Entropy of a lattice gas with plaquette interactions

Each site of the infinite square lattice is empty (0) or occupied (1). Every 2×2 block has Boltzmann weight 1 with no particle, just a diagonal pair or three particles; and is otherwise forbidden. Bound κ = lim Z^(1/N), where Z sums these weights on a rectangle of N sites with free boundaries. The entropy per site is ln κ.

Bounds are rounded outwards (lower ones down, upper ones up). Gaps and percentages come from the printed numbers.

Let λₙ and μₙ be the growth factors of Z per row on an open strip and on a cylinder, with rows of n sites. Building Z column by column instead uses a matrix S that is symmetric, because the weights are mirror symmetric. Rayleigh's principle for S, with half of a strip as trial vector, gives κ^(n−m) ≥ λₙ/λₘ for odd m < n, and tr Sⁿ gives κⁿ ≤ μₙ for even n (Calkin–Wilf).

Each growth factor is the top eigenvalue of a transfer matrix T. Rows equivalent under spatial symmetry form one class. Entry (i, j) sums the weights of all rows of class j that can follow one of class i. Rows that are forbidden, or that nothing can follow, are left out.

Strip of 1, on 0, 1: T = [1 1; 1 1], so λ₁ = 2.
Strip of 2, on 00, 01, 11: T = [1 0 0; 0 1 1; 0 2 0], so λ₂ = 2. Closing it changes nothing, so μ₂ = λ₂.
Strip of 3, on 000, 010, 011, 101, 111: T = [1 0 0 0 0; 0 0 0 1 1; 0 0 1 1 0; 0 1 2 0 1; 0 1 0 1 0] has the characteristic factor x² − x − 4, so λ₃ = (1 + √17)/2 ≈ 2.5616.
Cylinder of 3, on 000, 011: T = [1 0; 0 2], so μ₃ = 2.
Strip of 4, on 0000, 0101, 0110, 0111, 1011, 1111: T = [1 0 0 0 0 0; 0 1 0 1 1 1; 0 0 0 0 2 0; 0 1 0 0 1 0; 0 1 1 1 1 0; 0 2 0 0 0 0] has the characteristic factor x² − 2x − 4, so λ₄ = 1 + √5 ≈ 3.2361.
Cylinder of 4, on 0000, 0101, 0111, 1111: T = [1 0 0 0; 0 1 2 1; 0 1 1 0; 0 2 0 0] has the characteristic factor x³ − 2x² − 3x + 2, so μ₄ ≈ 2.8136.
Strip of 5, on 00000, 01010, 01011, 01101, 01110, 01111, 10101, 10111, 11011, 11111: T = [1 0 0 0 0 0 0 0 0 0; 0 0 0 0 0 0 1 2 0 1; 0 0 0 1 0 1 1 1 0 0; 0 0 1 1 0 0 0 1 1 0; 0 0 0 0 0 0 1 0 1 0; 0 0 1 0 0 0 1 0 0 0; 0 1 2 0 1 2 0 0 1 1; 0 1 1 1 0 0 0 1 0 0; 0 0 0 2 1 0 1 0 0 0; 0 1 0 0 0 0 1 0 0 0] has the characteristic factor x³ − 13x − 16, so λ₅ ≈ 4.1101.
Strip of 6, on 000000, 010101, 010110, 010111, 011011, 011101, 011110, 011111, 101011, 101101, 101111, 110111, 111111: T = [1 0 0 0 0 0 0 0 0 0 0 0 0; 0 1 0 1 0 1 0 1 1 0 1 1 1; 0 0 0 0 0 0 0 0 1 1 1 1 0; 0 1 0 1 0 0 0 0 0 1 1 0 0; 0 0 0 0 1 1 0 0 1 1 0 0 0; 0 1 0 0 1 0 0 0 1 0 0 1 0; 0 0 0 0 0 0 0 0 2 0 0 0 0; 0 1 0 0 0 0 0 0 1 0 0 0 0; 0 1 1 0 1 1 1 1 1 0 1 0 0; 0 0 2 2 2 0 0 0 0 0 0 2 0; 0 1 1 1 0 0 0 0 1 0 0 0 0; 0 1 1 0 0 1 0 0 0 1 0 0 0; 0 2 0 0 0 0 0 0 0 0 0 0 0] has the characteristic factor x³ − 5x² − 8x + 36, so λ₆ ≈ 5.2090.
Cylinder of 6, on 000000, 010101, 010111, 011011, 011111, 111111: T = [1 0 0 0 0 0; 0 1 3 0 3 1; 0 1 1 1 1 0; 0 0 2 2 0 0; 0 1 1 0 0 0; 0 2 0 0 0 0] has the characteristic factor x⁵ − 4x⁴ − 6x³ + 18x² + 12x − 4, so μ₆ ≈ 4.2776.
Cylinder of 8, on 00000000, 01010101, 01010111, 01011011, 01011111, 01101111, 01110111, 01111111, 11111111: T = [1 0 0 0 0 0 0 0 0; 0 1 4 0 4 0 2 4 1; 0 1 2 1 1 2 0 1 0; 0 0 1 3 1 2 1 0 0; 0 1 1 1 1 0 0 0 0; 0 0 2 2 0 0 0 0 0; 0 1 0 2 0 0 1 0 0; 0 1 1 0 0 0 0 0 0; 0 2 0 0 0 0 0 0 0] has the characteristic factor x⁸ − 8x⁷ − 6x⁶ + 108x⁵ − 29x⁴ − 310x³ + 136x² + 76x − 8, so μ₈ ≈ 6.7530.

Each eigenvalue lies between a Rayleigh quotient and the largest ratio (Tv)ᵢ/vᵢ of a positive vector (Collatz–Wielandt), and what follows uses those enclosures unrounded, or the exact values. The table skips some odd n, takes the best m, and gives the least gap so far in ln κ over the entropy, Δ ≈ 0.238 per site.
n | m | κ ≥ | κ ≤ | gap/Δ | time
2 | 1 | 1.0000 | 1.4143 | 146% | <0.01 s
3 | 1 | 1.1317 | – | 94% | <0.01 s
4 | 3 | 1.2633 | 1.2952 | 10% | <0.01 s
5 | 3 | 1.2667 | – | 9.3% | <0.01 s
6 | 5 | 1.2673 | 1.2741 | 2.2% | <0.01 s
8 | 7 | 1.2680 | 1.2697 | 0.56% | <0.01 s
10 | 9 | 1.26813 | 1.26861 | 0.16% | 0.01 s
12 | 11 | 1.26815 | 1.26831 | 0.053% | 0.03 s
14 | 13 | 1.268154 | 1.268211 | 0.019% | 0.1 s
16 | 15 | 1.268155 | 1.268177 | 0.0073% | 0.7 s

Parity matters here: λ₃/λ₂ = 1.281 exceeds κ and μ₃^(1/3) = 1.2599 is below κ. In ln κ, the row n = 4 lies 1.6% of Δ below the best lower bound and 8.9% above the best upper one, whereas the naive λ₄^(1/4) = 1.341 lies 23% above the upper.

Altogether 0.237563 ≤ ln κ ≤ 0.237581. Averaging each interaction independently, like Pauling, gives κ ≈ 2 × 7/16 = 0.87500, whose logarithm lies 156% of Δ below the lower bound.